Beyond T2 with three-electron density matrices: NaBr at 5 Å, (8e, 8o)

The bond is stretched from 2.50 to 5 Å. H is the Coulomb Hamiltonian of 8 electrons in the 8 natural orbitals of a ¹A₁ CASSCF/cc-pVDZ solution, with 19 inner orbitals (10 a₁, 1 a₂, 4 b₁, 4 b₂) kept full. This finite model is defined by its integrals in double precision, and its lower bounds say nothing about the continuum.

Orbitals (C2v labels; outer means beyond the valence shells):
1 (a₁): Br 4sσ
2 (b₁), 3 (b₂): Br 4pπ
4 (a₁): Br 4pσ
5 (a₁): outer Br dσ
6 (b₁), 7 (b₂): outer Br dπ
8 (a₁): outer Br dδ

The determinant Φ with occupations |22220000⟩ lies at −2734.2269 hartree. E is H's lowest singlet eigenvalue, in millihartree (mEh) from there, and −E will be called the correlation energy. How much of the gap that the two-electron conditions leave do the four three-electron conditions close, and which of them matter?

Energy bounds are rounded outwards (lower ones down, upper ones up). The gaps and percentages that follow come from the printed numbers, except the last sentence's shares, which are rounded to add up to 100%.

⟨H⟩ is linear in the one- and two-electron density matrices (the moments), so its minimum under conditions that every state obeys is a lower bound, here certified in interval arithmetic. The minimizing moments are called the optimum. With annihilators a, occupations n = a†a and their total N, ⟨B†B⟩ ≥ 0 for any linear combination B of monomials aa (D), a†a† (Q) or a†a (G). For aaa (T1) or a†aa (T2), the three-electron terms cancel in ⟨B†B + BB†⟩ ≥ 0. The moments are spin-invariant, and obey the sum rules ⟨X(N − 8)⟩ = ⟨XS_z⟩ = 0 for X = 1 or a†a.

Full CI (492 ¹A₁ functions) gives a state Ψ with the leading weights |22220000⟩ 0.973, |21211100⟩ 0.0032, |22111010⟩ 0.0032, |21210101⟩ 0.0022, |22110011⟩ 0.0022, |22202000⟩ 0.0022. Ψ proves E ≤ −56.0021 and is numerically exact, so a lower bound's gap to that is its own slack. With two-electron moments alone:
conditions | E ≥ | gap | gap over −E | seconds
DQG | −67.77 | 11.7679 | 21% | 0.2
DQG+T1 | −59.45 | 3.4479 | 6.2% | 0.4
DQG+T1+T2 | −56.1242 | 0.1221 | 0.22% | 2.2

T1 and T2 each ask only that a sum of two squares be positive. With three-electron moments as further unknowns, each square can be held positive alone: ⟨B†B⟩ ≥ 0 for B of type aaa (D3) and a†a†a† (Q3), which add up to T1, and a†aa (E3) and a†a†a (F3), which add up to T2. The sum rules, now also with X = a†a†aa, tie the 56 electron triples to the 28 pairs. The unknowns grow from 352 to 4,488, and the new conditions are matrices of these sizes, by spatial symmetry.
operators | a₁ | a₂ | b₁ | b₂
D3, Q3, spin 1/2 | 52 | 32 | 42 | 42
D3, Q3, spin 3/2 | 12 | 16 | 14 | 14
E3, F3, spin 1/2 | 160 | 96 | 128 | 128
E3, F3, spin 3/2 | 64 | 48 | 56 | 56

Each line below adds some of them to DQG+T1+T2. An eigenvalue is the least value of a condition's mean square over B with coefficients of norm 1, and the last column has those below −10⁻⁵ of the conditions left out, at the optimum found. That optimum is uncertified. Its three-electron moments do not enter ⟨H⟩ and need not be unique, so one violated inequality can sometimes be mended at no cost, even where the whole condition cannot.
added | E ≥ | gap over −E | share of the DQG+T1+T2 gap closed | seconds | eigenvalues
D3 and Q3 | −56.1241 | 0.22% | 0.1% | 52 | E3 −0.00087, F3 −0.0012
E3 | −56.0472 | 0.081% | 63% | 63 | Q3 −0.00021, F3 −0.00031
F3 | −56.0349 | 0.059% | 73% | 68 | D3 −0.00041, E3 −0.00073
E3 and F3 | −56.0172 | 0.027% | 88% | 76 | –
all four | −56.0170 | 0.027% | 88% | 84 | –

With D3 and Q3, the optimum violates F3, for example on orbitals 1 [Br 4sσ] and 6, 7 [outer Br dπ]. Take B₁ = a†₁↑a†₇↑a₆↓ and B₂ = a†₁↑a†₆↑a₇↓.
rounded mean of | Ψ | optimum
B₁†B₁ = (1−n₁↑)n₆↓(1−n₇↑) = n₆↓ − n₁↑n₆↓ − n₆↓n₇↑ + n₁↑n₆↓n₇↑ | 0.000217 | 0.000218
B₂†B₂ = (1−n₁↑)(1−n₆↑)n₇↓ | 0.000217 | 0.000218
B₁†B₂ = −(1−n₁↑)a†₆↑a†₆↓a₇↓a₇↑ | −0.000210 | −0.000231
In the last column the cross term's size exceeds the Cauchy–Schwarz limit √(0.000218×0.000218) = 0.000218. For B = B₁ + B₂, ⟨B†B⟩ = 0.000218 + 0.000218 − 2×0.000231 = −0.000026, against 0.000014 in Ψ. T2 lets this pass, because the optimum's ⟨BB†⟩ is about 0.0085, which makes up for it. Imposing this 2×2 block alone gains next to nothing.

With E3, the optimum violates F3, for example on orbitals 1 [Br 4sσ] and 2 [Br 4pπ]. For B = a†₁↑a†₂↑a₂↓, B†B = (1−n₁↑)(1−n₂↑)n₂↓ = n₂↓ − n₁↑n₂↓ − n₂↑n₂↓ + n₁↑n₂↑n₂↓ has the mean 0.00001 in Ψ, but −0.00007 in that optimum. T2 lets this pass, because the optimum's ⟨BB†⟩ is about 0.0038, which makes up for it. Imposing this inequality alone gives E ≥ −56.0470, closing 0.4% of the gap of that rung.

With F3, the optimum violates E3, for example on orbitals 5 [outer Br dσ], 6 [outer Br dπ] and 8 [outer Br dδ]. Take B₁ = a†₈↓a₆↑a₅↑ and B₂ = a†₈↓a₈↑a₆↑.
rounded mean of | Ψ | optimum
B₁†B₁ = n₅↑n₆↑(1−n₈↓) = n₅↑n₆↑ − n₅↑n₆↑n₈↓ | 0.00103 | 0.00097
B₂†B₂ = n₆↑n₈↑(1−n₈↓) | 0.00037 | 0.00032
B₁†B₂ = −n₆↑(1−n₈↓)a†₅↑a₈↑ | −0.00060 | −0.00070
In the last column the cross term's size exceeds the Cauchy–Schwarz limit √(0.00097×0.00032) = 0.00056. For B = B₁ + 2B₂, ⟨B†B⟩ = 0.00097 + 4×0.00032 − 4×0.00070 = −0.00055, against 0.00011 in Ψ. T2 lets this pass, because the optimum's ⟨BB†⟩ is about 0.015, which makes up for it. Imposing this 2×2 block alone gains next to nothing.

The optima can be compared with Ψ. In this selection, n with no arrow counts both spins, and S is an orbital's spin.
rounded mean of | Ψ | all four | DQG+T1+T2 | DQG
n₁ | 1.998 | 1.998 | 1.998 | 1.995
n₂, n₃ | 1.984 | 1.984 | 1.984 | 1.981
n₄ | 1.979 | 1.979 | 1.979 | 1.978
n₅ | 0.014 | 0.014 | 0.014 | 0.017
n₆, n₇ | 0.013 | 0.013 | 0.014 | 0.017
n₈ | 0.013 | 0.013 | 0.013 | 0.015
a†₅↑a†₅↓a₄↓a₄↑ | −0.047 | −0.047 | −0.047 | −0.058
a†₈↑a†₈↓a₂↓a₂↑ | −0.039 | −0.039 | −0.039 | −0.053
a†₆↑a†₆↓a₂↓a₂↑ | −0.038 | −0.038 | −0.038 | −0.046
S₄·S₅ | −0.005 | −0.005 | −0.005 | −0.004

So −56.0170 ≤ E ≤ −56.0021. The three-electron conditions divide the gap by about 0.1221/0.0149 = 8.2, for 38 times the run time. What is left is the sum of the certificate's squares in Ψ. In the one found, before rounding, F3 holds 65%, E3 holds 30% and D3 holds 5%.